Building the Kantorovich potential of four electrons on 10 sites of a simple cubic lattice

A finite lattice model has four electrons, at most one per site. The sites are A (1,1,0), B (1,2,0), C (0,0,1), D (0,1,1), E (1,1,1), F (2,1,1), G (3,1,1), H (1,2,1), J (0,0,2), K (0,1,2). The Coulomb pair energy 36/r is rounded to w = 36, 25, 21, 18, 16, 15, 12, 11, 11 at squared distances r² = 1, 2, 3, 4, 5, 6, 9, 10, 11. The mean occupations are ρ = A 0.3, B 0.2, C 0.5, D 0.4, E 0.4, F 0.35, G 0.35, H 0.3, J 0.7, K 0.5. A plan is a mixture of configurations (lists of occupied sites) with these means, and V is the least mean repulsion of any plan. No quantum state with these occupations has less.

The pair energies are
   B  C  D  E  F  G  H  J  K
A 36 21 25 36 25 16 25 15 16
B    15 21 25 21 15 36 12 15
C       36 25 16 11 16 36 25
D          36 18 12 25 25 36
E             36 18 36 21 25
F                36 25 15 16
G                   16 11 11
H                      15 21
J                         36

Given any potential u on the sites, call a configuration's repulsion minus its sum of u its net energy. If c is the lowest of the 210 net energies, averaging gives V ≥ c + Σ u_i ρ_i. Start from the Hartree potential Σ_{j≠i} w_ij ρ_j, rounded: u = A 82, B 76, C 86, D 98, E 100, F 80, G 56, H 82, J 75, K 86. The lowest is BCFK, with c = 108 − 76 − 86 − 80 − 86 = −220, so V ≥ −220 + 329.7 = 109.7.

If every lowest configuration has at most k electrons in a set S, but ρ(S) > k, raising u on S by δ gains δ(ρ(S) − k), until a fuller configuration ties. Each step scans many sets for an S with a large gain. It lists the configurations that are lowest, then one that ties with them soonest and its present net energy. A site written twice counts double, and is raised by 2δ.
1. S = AGHJ has ρ = 1.65 but gets none from BCFK. BDFJ has 1 there, at 112 − 76 − 98 − 80 − 75 = −217, so δ = 3. Now u = (85, 76, 86, 98, 100, 80, 59, 85, 78, 86), c = −220, V ≥ 114.65.
2. S = CJ has ρ = 1.2 but gets 1 from BCFK, BDFJ. ACHJ has 2 there, at 128 − 85 − 86 − 85 − 78 = −206, so δ = 14. Now u = (85, 76, 100, 98, 100, 80, 59, 85, 92, 86), c = −234, V ≥ 117.45.
3. S = JK has ρ = 1.2 but gets 1 from ACHJ, BCEJ, BCFK, BDFJ, CFHJ. AFJK has 2 there, at 123 − 85 − 80 − 92 − 86 = −220, so δ = 14. Now u = (85, 76, 100, 98, 100, 80, 59, 85, 106, 100), c = −248, V ≥ 120.25.
4. S = CDGJK has ρ = 2.45 but gets 2 from ACHJ, AFJK, AHJK, BCEJ, BCFK, BDFJ, BEJK, CFHJ. AGJK has 3 there, at 105 − 85 − 59 − 106 − 100 = −245, so δ = 3. Now u = (85, 76, 103, 101, 100, 80, 62, 85, 109, 103), c = −254, V ≥ 121.6.
5. S = ACDEFG has ρ = 2.3 but gets at most 2 from ACHJ, AFJK, AGJK, AHJK, BCEJ, BCFK, BDFJ, BEJK, CFHJ, CGHJ. ACGK has 3 there, at 100 − 85 − 103 − 62 − 103 = −253, so δ = 1. Now u = (86, 76, 104, 102, 101, 81, 63, 85, 109, 103), c = −256, V ≥ 121.9.
6. S = CDJK has ρ = 2.1 but gets 2 from ACGK, ACHJ, ADGJ, AFJK, AGJK, BCEJ, BCFK, BDFJ, CEGK, CFHJ, CGHJ. ACJK has 3 there, at 149 − 86 − 104 − 109 − 103 = −253, so δ = 3. Now u = (86, 76, 107, 105, 101, 81, 63, 85, 112, 106), c = −262, V ≥ 122.2.
7. S = DEHJK has ρ = 2.3 but gets at most 2 from ACGK, ACHJ, ACJK, ADGJ, AFJK, AGJK, BCEJ, BCFK, BCJK, BDFJ, CEGK, CFHJ, CFJK, CGHJ. AHJK has 3 there, at 128 − 86 − 85 − 112 − 106 = −261, so δ = 1. Now u = (86, 76, 107, 106, 102, 81, 63, 86, 113, 107), c = −264, V ≥ 122.5.
8. S = ACDDEEFHJK has ρ = 4.25 but gets at most 4 from 16 configurations. ADFJ has 5 there, at 123 − 86 − 106 − 81 − 113 = −263, so δ = 1. Now u = (87, 76, 108, 108, 104, 82, 63, 87, 114, 108), c = −268, V ≥ 122.75.

The lowest configurations can now be mixed into ρ, and such a plan attains the bound:
probability | configuration | repulsion | sum of u
0.3 | CEGK | 25 + 11 + 25 + 18 + 25 + 11 = 115 | 383
0.15 | DFHJ | 18 + 25 + 25 + 25 + 15 + 15 = 123 | 391
0.1 | ACHJ | 21 + 25 + 15 + 16 + 36 + 15 = 128 | 396
0.1 | ACJK | 21 + 15 + 16 + 36 + 25 + 36 = 149 | 417
0.1 | ADFJ | 25 + 25 + 15 + 18 + 25 + 15 = 123 | 391
0.1 | BDFJ | 21 + 21 + 12 + 18 + 25 + 15 = 112 | 380
0.1 | BEJK | 25 + 12 + 15 + 21 + 25 + 36 = 134 | 402
0.05 | DGHJ | 12 + 25 + 25 + 16 + 11 + 15 = 104 | 372
Hence V = 0.3·115 + 0.15·123 + 0.1·128 + 0.1·149 + 0.1·123 + 0.1·112 + 0.1·134 + 0.05·104 = 122.75, which is 41.83 below the mean field, Σ_{i<j} w_ij ρ_i ρ_j = 164.58. Relative to that 41.83, the gap was 31% initially, 13% after step 2, 2.7% after step 4, 1.3% after step 6 and 0.60% after step 7.

A state with this density exceeds V by its mean net energy above c. The next configurations are AGJK (1 above), BCJK (1 above), CEGJ (1 above), CGHJ (1 above), EGJK (1 above) and ACFK (2 above), which ties with eleven others. So any state with this density, quantum or classical, whose repulsion is at most 122.85 has at least 90% of its probability on the 15 lowest ones.